Order of two Bloch levels at Γ in a hexagonal lattice with space group P6/m

A particle in the infinite continuum has H = −∇² + V, with

V = 0.1 C₁ − 0.05 C₂ − 0.05 C₃ − 0.05 C₄
C₁ = cos z
C₂ = cos x + cos y + cos(x − y)
C₃ = [cos x + cos y + cos(x − y)] cos 2z
C₄ = cos(3x − y) + cos(2x − 3y) + cos(x + 2y)

The coordinates are the phases bᵢ·r of the cell's reciprocal basis, so ∇² = ∂x² + ∂x∂y + ∂y² + 0.5∂z², with energies in units of ħ²b₁²/2m. Reciprocal vectors G = (h, j, l) have integer entries, and |G|² = h² + hj + j² + 0.5l².

At Bloch vector k = (0, 0, 0), sector A is odd under (x, y, z) → (−x, −y, −z) and (−y, x − y, −z). Sector B is even under (−x, −y, −z) and (−x + y, −x, −z). Bound their lowest levels, E_A and E_B, and Δ = E_B − E_A.

Bounds are rounded outwards (lower ones down, upper ones up). Percentages and bounds on Δ come from the printed numbers.

Term by term, V ≥ v = −(0.1×1 + 0.05×3 + 0.05×3 + 0.05×3) = −0.55.

Sector A has symmetrized waves of kinetic energy 0.5, 1.5, 2, …, of which nine are needed.

function | kinetic energy t | mean square
f₁ = sin z | 0.5 | 1/2
f₂ = [cos x + cos y + cos(x − y)] sin z | 1.5 | 3/4
f₃ = sin 2z | 2 | 1/2
f₄ = [cos x + cos y + cos(x − y)] sin 2z | 3 | 3/4
f₅ = sin 3z | 4.5 | 1/2
f₆ = [cos x + cos y + cos(x − y)] sin 3z | 5.5 | 3/4
f₇ = [cos(3x − y) + cos(2x − 3y) + cos(x + 2y)] sin z | 7.5 | 3/4
f₈ = [cos(3x − y) + cos(2x − 3y) + cos(x + 2y)] sin 2z | 9 | 3/4
f₉ = [cos x + cos y + cos(x − y)] sin 4z | 9 | 3/4

C₁f₁ = (1/2) f₃
C₂f₁ = f₂
C₃f₁ = −(1/2) f₂ + (1/2) f₆
C₄f₁ = f₇
Vf₁ = −0.025 f₂ + 0.05 f₃ − 0.025 f₆ − 0.05 f₇
C₁f₃ = (1/2) f₁ + (1/2) f₅
C₂f₃ = f₄
C₃f₃ = (1/2) f₉
C₄f₃ = f₈
Vf₃ = 0.05 f₁ − 0.05 f₄ + 0.05 f₅ − 0.05 f₈ − 0.025 f₉

So f₁ has energy θ = 0.5, and squared couplings (after normalization) w₂ = 0.025²×(3/2) = 0.0009375, w₃ = 0.05² = 0.0025, w₆ = 0.025²×(3/2) = 0.0009375 and w₇ = 0.05²×(3/2) = 0.00375. Orthogonal to f₁ and f₃, H ≥ t + v ≥ 1.5 − 0.55 = 0.95. So E = 0.4954 is a lower bound if the Schur complement of H − E on f₁ and f₃ is nonnegative. Each other function lowers that by at most the product of its couplings over t + v − E, which leaves 1/2 × [[a, b], [b, c]], with
a = 0.0046 − 0.0009375/0.4546 − 0.0009375/4.4546 − 0.00375/6.4546 ≥ 0.00174
c = 1.5046 − 0.00375/1.9546 − 0.0025/3.4546 − 0.0046875/7.9546 ≥ 1.50136
b = 0.05
As a > 0 and ac ≥ b², E_A ≥ 0.4954. From above, f₁ + u f₃ has energy (0.5 + 0.1 u + 2 u²)/(1 + u²), and u = −0.033 gives E_A ≤ 0.4984.

Sector B starts at t = 0, 0.5, 1, …, of which nine are needed.

function | t | mean square
g₁ = 1 | 0 | 1
g₂ = cos z | 0.5 | 1/2
g₃ = cos x + cos y + cos(x − y) | 1 | 3/2
g₄ = [cos x + cos y + cos(x − y)] cos z | 1.5 | 3/4
g₅ = cos 2z | 2 | 1/2
g₆ = [cos x + cos y + cos(x − y)] cos 2z | 3 | 3/4
g₇ = [cos x + cos y + cos(x − y)] cos 3z | 5.5 | 3/4
g₈ = cos(3x − y) + cos(2x − 3y) + cos(x + 2y) | 7 | 3/2
g₉ = [cos(3x − y) + cos(2x − 3y) + cos(x + 2y)] cos z | 7.5 | 3/4

C₁g₁ = g₂
C₂g₁ = g₃
C₃g₁ = g₆
C₄g₁ = g₈
Vg₁ = 0.1 g₂ − 0.05 g₃ − 0.05 g₆ − 0.05 g₈
C₁g₂ = (1/2) g₁ + (1/2) g₅
C₂g₂ = g₄
C₃g₂ = (1/2) g₄ + (1/2) g₇
C₄g₂ = g₉
Vg₂ = 0.05 g₁ − 0.075 g₄ + 0.05 g₅ − 0.025 g₇ − 0.05 g₉

Here θ = 0, and w₂ = 0.1²/2 = 0.005, w₃ = 0.05²×(3/2) = 0.00375, w₆ = 0.05²×(3/4) = 0.001875 and w₈ = 0.05²×(3/2) = 0.00375. Keeping g₁ and g₂, with E = −0.02 below 1 − 0.55:
a = 0.02 − 0.00375/0.47 − 0.001875/2.47 − 0.00375/6.47 ≥ 0.0106
c = 0.26 − (27/6400)/0.97 − 0.00125/1.47 − (3/6400)/4.97 − 0.001875/6.97 ≥ 0.2544
b = 0.05
As a > 0 and ac ≥ b², E_B ≥ −0.02. From above, g₁ + u g₂ has energy (0.1 u + 0.25 u²)/(1 + 0.5 u²), and u = −0.2 gives E_B ≤ −0.009.

So far −0.5184 ≤ Δ ≤ −0.5044, which already puts B lower. Now let P project on a sector's n functions of least kinetic energy, listed above or not. Ritz's upper bound ignores the rest. Schur's lower bound keeps the couplings to them, but lowers V to −0.55 among them. Aronszajn's lowers W = V + 0.55 ≥ 0 to WP(PWP)⁻¹PW, and also bounds the second level, which Temple's inequality needs.

sector | n | Ritz (upper) | Schur | Aronszajn | Temple | (upper − best lower)/splitting | time
A | 1 | 0.5000 | 0.4945 | 0.4945 | 0.4820 | 1.1% | 5 ms
A | 3 | 0.49738 | 0.49656 | 0.49656 | 0.49248 | 0.16% | 5 ms
A | 7 | 0.49737 | 0.49656 | 0.49656 | 0.49249 | 0.16% | 7 ms
A | 18 | 0.49662879 | 0.49662850 | 0.49662850 | 0.49662555 | 5.7×10⁻⁵% | 7 ms
B | 1 | 0.000 | −0.103 | −0.097 | −0.318 | 19% | 5 ms
B | 3 | −0.0136 | −0.0155 | −0.0154 | −0.0260 | 0.35% | 5 ms
B | 7 | −0.01459 | −0.01520 | −0.01519 | −0.02203 | 0.12% | 5 ms
B | 16 | −0.015138 | −0.015152 | −0.015152 | −0.015327 | 0.0027% | 6 ms
B | 36 | −0.01515064 | −0.01515072 | −0.01515072 | −0.01515265 | 1.6×10⁻⁵% | 10 ms

Hence −0.51177951 ≤ Δ ≤ −0.51177914, and B is lower. Among all the levels at this k (uncertified), E_A is band 2 and E_B is band 1.

First-order perturbation theory gives Δ = −0.5. Second order gives 0.5 − 0.0009375/1 − 0.0025/1.5 − 0.0009375/5 − 0.00375/7 ≈ 0.4966726 for A, which is provably too high, by about 0.0086% of |Δ|. For B it gives 0 − 0.005/0.5 − 0.00375/1 − 0.001875/3 − 0.00375/7 ≈ −0.0149107, which is provably too high, by about 0.047% of |Δ|.

Against E_A ≈ 0.4966285 (from a more precise calculation), at n = 7 the Ritz value, 0.4973691, is 0.0007406 too high and the Schur bound, 0.4965649, is 0.0000636 too low. The omitted part of the state has mean kinetic energy 6.8 and mean potential −0.06 (uncertified), where the bound assumes −0.55. Giving every omitted function the least of their kinetic energies, 5, makes the Schur bound 0.4961688, which multiplies its error by 7.2.